Magnetization steps of spins 1/2 on a polyhedron of 16 triangles and 1 hexagon

All 12 sites have spin s = 1/2. H = Σ J Sᵢ·Sⱼ over 27 bonds:
J = 1 on the path 1–2–…–12, 1–4, 1–11, 2–4, 2–11, 3–7, 3–8, 3–11, 4–6, 4–7, 5–9, 6–9, 7–9, 8–10, 8–11, 9–12, 10–12
Bound the lowest energy E(S) of each total spin. With M the total Sᶻ, which M are provably the ground state's in H − hM?

Bounds on E(S) are rounded outwards (lower ones down, upper ones up). Gaps, steps and percentages come from the printed numbers.

The polarized state has E(6) = 27×0.25 = 6.75. A magnon Σ uᵢS⁻ᵢ lowers this by ε if εuᵢ = Σⱼ J sⱼ(uᵢ − uⱼ). Here Σⱼ J sⱼ is 1.5 on {1,5,12}, 2 on {2,6,10}, 2.5 on {3,7,8} and 3 on {4,9,11}, which leads to ε(ε − 3/2)(ε − 5/2)(ε − 3)²(ε − 4)(ε³ − (13/2)ε² + (49/4)ε − 51/8)² = 0. The largest ε is 4. Magnons are bosons whose hard cores and SᶻSᶻ repulsion (J > 0) only raise the energy, so E(6 − k) ≥ 6.75 − 4k, and ε is the saturation field. A mode with this ε has u = 1 on {1,2,3,5,6,7,8,10,12} and −3 on {4,9,11}.

For S = 3, split H − (139/51)M into solvable pieces and their symmetry images, whose minima add up to a lower bound. S(A) sums the spins on the sites A, and a ⊗ b → c gives the sizes of two spins and of their sum. M′ is a piece's own M:
  (35/51) S₁·S₂ − (35/51)M′ is least at 1/2 ⊗ 1/2 → 0: (35/51)×(−3/4) − (35/51)×0 = −35/68; likewise S₅·S₆ and S₁₀·S₁₂
  (1/51) S₂·S₃ − (1/51)M′ is least at 1/2 ⊗ 1/2 → 0: (1/51)×(−3/4) − (1/51)×0 = −1/68; likewise S₆·S₇ and S₈·S₁₀
  (8/17) S₄·S(1,5) − (12/17)M′ is least at 1/2 ⊗ 1 → 1/2: (8/17)×(−1) − (12/17)×(1/2) = −14/17; likewise S₉·S(5,12) and S₁₁·S(1,12)
  (1/51) S₄·S(1,2,5) − (2/51)M′ is least at 1/2 ⊗ 3/2 → 1: (1/51)×(−5/4) − (2/51)×1 = −13/204 [6 images]
  (1/3) S₄·S(1,2,3,5,6,7) is least at 1/2 ⊗ 3 → 5/2: (1/3)×(−2) = −2/3; likewise S₉·S(5,6,7,8,10,12) and S₁₁·S(1,2,3,8,10,12)
  (4/51) S(1,2,4)² − (4/17)M′ is least at spin 1/2: (4/51)×(3/4) − (4/17)×(1/2) = −1/17; likewise S(1,2,11)², S(4,5,6)², S(5,6,9)², S(9,10,12)² and S(10,11,12)²
  (25/102) S(2,3,4)² − (25/34)M′ is least at spin 1/2: (25/102)×(3/4) − (25/34)×(1/2) = −25/136; likewise S(2,3,11)², S(4,6,7)², S(6,7,9)², S(8,9,10)² and S(8,10,11)²
  (3/34) S(3,4,7)² is least at spin 1/2: (3/34)×(3/4) = 9/136; likewise S(3,8,11)² and S(7,8,9)²
  (7/17) S(3,7,8)² − (21/17)M′ is least at spin 1/2: (7/17)×(3/4) − (21/17)×(1/2) = −21/68
Bonds in several pieces get their full J: 35/51 + 2×8/51 = 1 on 1–2; 8/17 + 1/3 + 8/51 + 2×1/51 = 1 on 1–4; 2×25/51 + 1/51 = 1 on 2–3; 25/51 + 1/3 + 8/51 + 1/51 = 1 on 2–4; 25/51 + 1/3 + 3/17 = 1 on 3–4; 14/17 + 3/17 = 1 on 3–7 (and bonds equivalent by symmetry). The pieces' fields total 2×12/17 + 35/51 + 2×4/17 + 4×2/51 = 139/51 on 1, 5, 12; 2×25/34 + 35/51 + 2×4/17 + 2×2/51 + 1/51 = 139/51 on 2, 6, 10; 21/17 + 2×25/34 + 1/51 = 139/51 on 3, 7, 8; 2×25/34 + 12/17 + 2×4/17 + 2×2/51 = 139/51 on 4, 9, 11. Subtract the squares' s(s+1) terms, 801/136. The sum is −3×35/68 − 3×1/68 − 3×14/17 − 6×13/204 − 3×2/3 − 6×1/17 − 6×25/136 + 3×9/136 − 21/68 − 801/136 = −945/68, so at M = S, E(S) ≥ −945/68 + (139/51)S.

A moment bound minimizes ⟨H⟩ requiring only ⟨O†O⟩ ≥ 0 for spin polynomials O of a given degree (at degree 3, scalars and vectors on connected sites), and that S² acts as S(S+1) in the moments used. From degree 2 it also uses two facts about a sector's lowest state: ⟨[H, Sᵢ·Sⱼ×Sₖ]⟩ = 0, and ⟨[O, [H, O]]⟩ ≥ 0 for O = Σ c Sᵢ·Sⱼ. At S = 3 the sizes are 16 (<0.1 s), 286 (0.4 s) and 1836 (4 s) moments. Certified bounds on E(S), with the pieces retuned for each S:
S | multiplets | magnons ≥ | pieces ≥ | degree 1 ≥ | degree 2 ≥ | degree 3 ≥ | trial ≤
5 | 11 | 2.750 | 2.491 | −5.751 | 2.749 | 2.749 | 2.750
4 | 54 | −1.250 | −1.768 | −8.127 | −0.876 | −0.848 | −0.846
3 | 154 | −5.250 | −5.721 | −9.327 | −3.752 | −3.738 | −3.736
2 | 275 | −9.250 | −7.500 | −9.896 | −5.068 | −4.948 | −4.918
1 | 297 | −13.250 | −7.500 | −9.957 | −5.755 | −5.580 | −5.501
0 | 132 | −17.250 | −7.500 | −9.304 | −5.979 | −5.895 | −5.891

Relative to the spectrum's width, about 6.75 + 5.891 = 12.641, the worst gaps to the trial energies are 90% for magnons (at S = 0), 20% for pieces (at S = 2), 67% for degree 1 (at S = 5), 2.0% for degree 2 (at S = 1) and 0.62% for degree 3 (at S = 1).

M = S is lowest wherever its trial energy − hS is below the lower bound − hS′ of every other spin S′. That proves these steps below saturation:
  M = 0 between h = 0 and −5.58 + 5.891 = 0.311
  M = 1 between h = −5.501 + 5.895 = 0.394 and −4.948 + 5.501 = 0.553
  M = 2 between h = −4.918 + 5.58 = 0.662 and −3.738 + 4.918 = 1.18
  M = 3 between h = −3.736 + 4.948 = 1.212 and −0.848 + 3.736 = 2.888
  M = 4 between h = −0.846 + 3.738 = 2.892 and 2.75 + 0.846 = 3.596
  M = 5 between h = 2.75 + 0.848 = 3.598 and 6.75 − 2.75 = 4
The widest of these, at 1/2 of the full M, spans 42% of the saturation field.